TM gap above band 3 of a hexagonal photonic crystal of round rods, with plane group p31m

Light in the plane of an infinite crystal obeys −∇²E = (2πν)² εE, for the field perpendicular to the plane, where ν is 1 over the vacuum wavelength. The cell is spanned by two unit vectors 120° apart. With centres in fractional coordinates, ε = 16 in discs of radius 0.03 centred at (0, 0.4), (0.4, 0) and (0.6, 0.6); ε = 16 in discs of radius 0.06 centred at (1/3, 2/3) and (2/3, 1/3); and ε = 1 elsewhere. Bound max ν₃(k) and min ν₄(k) over the Brillouin zone.

Bounds, including that on |k|, are rounded outwards (lower ones down, upper ones up). So are the percentages that bound gap/midgap, which come from the printed bounds on ν.

Wave vectors are listed in the reciprocal basis, so exp(2πi G·r) is periodic for integers G = (h, j), and |G|² = (4/3)[h² + hj + j²]. The discs fill f = 3×π×0.03²/(√3/2) ≈ 0.009795 and 2×π×0.06²/(√3/2) ≈ 0.02612 of the cell. So ε has mean 1.539 and Fourier coefficients 15 × Σ f F S, where F = 2J₁(x)/x at x = 2π|G| × radius, and S is the mean of exp(−2πi G·r) over the centres. These are the first few, with each entry calculated from unrounded values:

G | G² | x | F | S | coefficient
(1, 0) | 4/3 | 0.22, 0.44 | 0.994, 0.976 | −0.206, −0.5 | −0.221
(1, 1) | 4 | 0.38, 0.75 | 0.982, 0.931 | −0.436 − 0.709i, 1 | 0.302 − 0.102i
(2, 0) | 16/3 | 0.44, 0.87 | 0.976, 0.908 | 0.539, −0.5 | −0.101
(2, 1) | 28/3 | 0.58, 1.15 | 0.959, 0.843 | −0.064 + 0.438i, −0.5 | −0.174 + 0.062i
(3, 0) | 12 | 0.65, 1.31 | 0.948, 0.801 | 0.539, 1 | 0.389
(2, 2) | 16 | 0.75, 1.51 | 0.931, 0.741 | −0.064 + 0.438i, 1 | 0.282 + 0.060i
(3, 1) | 52/3 | 0.78, 1.57 | 0.925, 0.722 | −0.436 − 0.709i, −0.5 | −0.201 − 0.096i

Write [g] for a function's matrix in the kept plane waves. Ritz's method, with [ε], gives upper bounds. By Cauchy–Schwarz, multiplication by a positive g is at least the operator that is [1/g]⁻¹ on those waves and 0 on the rest. Apply that to g = c − ε, with a constant c > 16. The omitted waves then decouple and see ε = c. So replacing [ε] by c − [1/g]⁻¹ gives lower bounds, so long as each omitted wave has |k + G|² ≥ cν².

Symmetry and time reversal leave 1/12 of the zone, a triangle with corners Γ = (0, 0), M = (1/2, 0) and K = (1/3, 1/3). There |k| ≤ 0.667, so c = (least omitted |G| − 0.667)²/0.97², rounded down, serves up to ν = 0.97. Where a coarse search puts the edges:

waves | next G² | c | ν₃ at Γ | ν₄ at M | time
13 | 16/3 | 2.86 | ≤ 0.896, no lower bound | ≤ 0.893, no lower bound | 4 ms
43 | 52/3 | 12.9 | ≤ 0.835, no lower bound | ≤ 0.872, no lower bound | 8 ms
121 | 48 | 41.6 | [0.786, 0.811] | [0.811, 0.860] | 65 ms
349 | 388/3 | 121 | [0.8017, 0.8054] | [0.8440, 0.8508] | 0.97 s

With 349 waves, the symmetry points and corners have:

k | vacuum ν² | ν₃ | ν₄
Γ | 0, 4/3 (×6) | [0.801, 0.806] | [0.889, 0.899]
M | 1/3 (×2), 1 (×2) | [0.702, 0.706] | [0.844, 0.851]
K | 4/9 (×3), 16/9 (×3) | [0.626, 0.629] | [0.884, 0.892]

The quadratic form is convex in k. So on a triangle, the top Ritz value in the centre's three lowest states is greatest at a corner, and bounds ν₃ from above. Five triangles give ν₃ ≤ 0.815:

corners | its ν there
Γ, (1/8, 0), (1/12, 1/12) | 0.815, 0.796, 0.794
(1/12, 1/12), (1/4, 0), (1/6, 1/6) | 0.797, 0.767, 0.742
(1/8, 0), (1/4, 0), (1/12, 1/12) | 0.796, 0.764, 0.794
(1/6, 1/6), M, K | 0.748, 0.745, 0.645
(1/4, 0), M, (1/6, 1/6) | 0.765, 0.719, 0.751

For ν₄, take the lower-bound form, replace it by its tangent in k at the centre, and add a large penalty, of rank three, on its own three lowest states there. The least eigenvalue is then at most ν₄², and concave in k, so it's least at a corner. Five triangles give ν₄ ≥ 0.824:

corners | its ν there
Γ, (1/4, 0), (1/6, 1/6) | 0.863, 0.857, 0.854
(1/6, 1/6), (1/3, 1/12), K | 0.862, 0.843, 0.865
(1/4, 0), M, (1/6, 1/6) | 0.856, 0.824, 0.855
(1/3, 1/12), (5/12, 1/6), K | 0.840, 0.862, 0.872
(1/3, 1/12), M, (5/12, 1/6) | 0.852, 0.831, 0.854

Now bisect the worst cell repeatedly, each half keeping its parent's bound if that is better.

triangles | max ν₃ ≤ | min ν₄ ≥ | gap/midgap ≥ | time
1 + 1 | 0.922 | 0.800 | not proved | 0.4 s
5 + 5 | 0.815 | 0.824 | 1.0% | 2.4 s
20 + 20 | 0.806 | 0.843 | 4.4% | 10 s
20 + 80 | 0.806 | 0.844 | 4.6% | 34 s

So 0.806 < ν < 0.844 has no TM mode. Conversely ν₃ ≥ 0.8017 at Γ and ν₄ ≤ 0.8508 at M, which encloses both edges and limits the ratio to 6.0%. Before rounding, the cutoff's uncertainty in those two levels makes up nearly all of the enclosures' combined width. Those two Ritz states hold 61% and 41% of their electric energy where ε = 16.

TE modes fill this gap: band 2 runs from below 0.568 at M to above 0.969 at Γ.

With 151 waves and other sizes:

radius | max ν₃ | min ν₄
0.015, 0.045 | [0.868, 0.907] | [0.939, 0.967]
0.025, 0.055 | [0.808, 0.838] | [0.846, 0.902]
0.035, 0.065 | [0.754, 0.781] | [0.754, 0.809]
0.045, 0.075 | [0.688, 0.729] | [0.679, 0.734]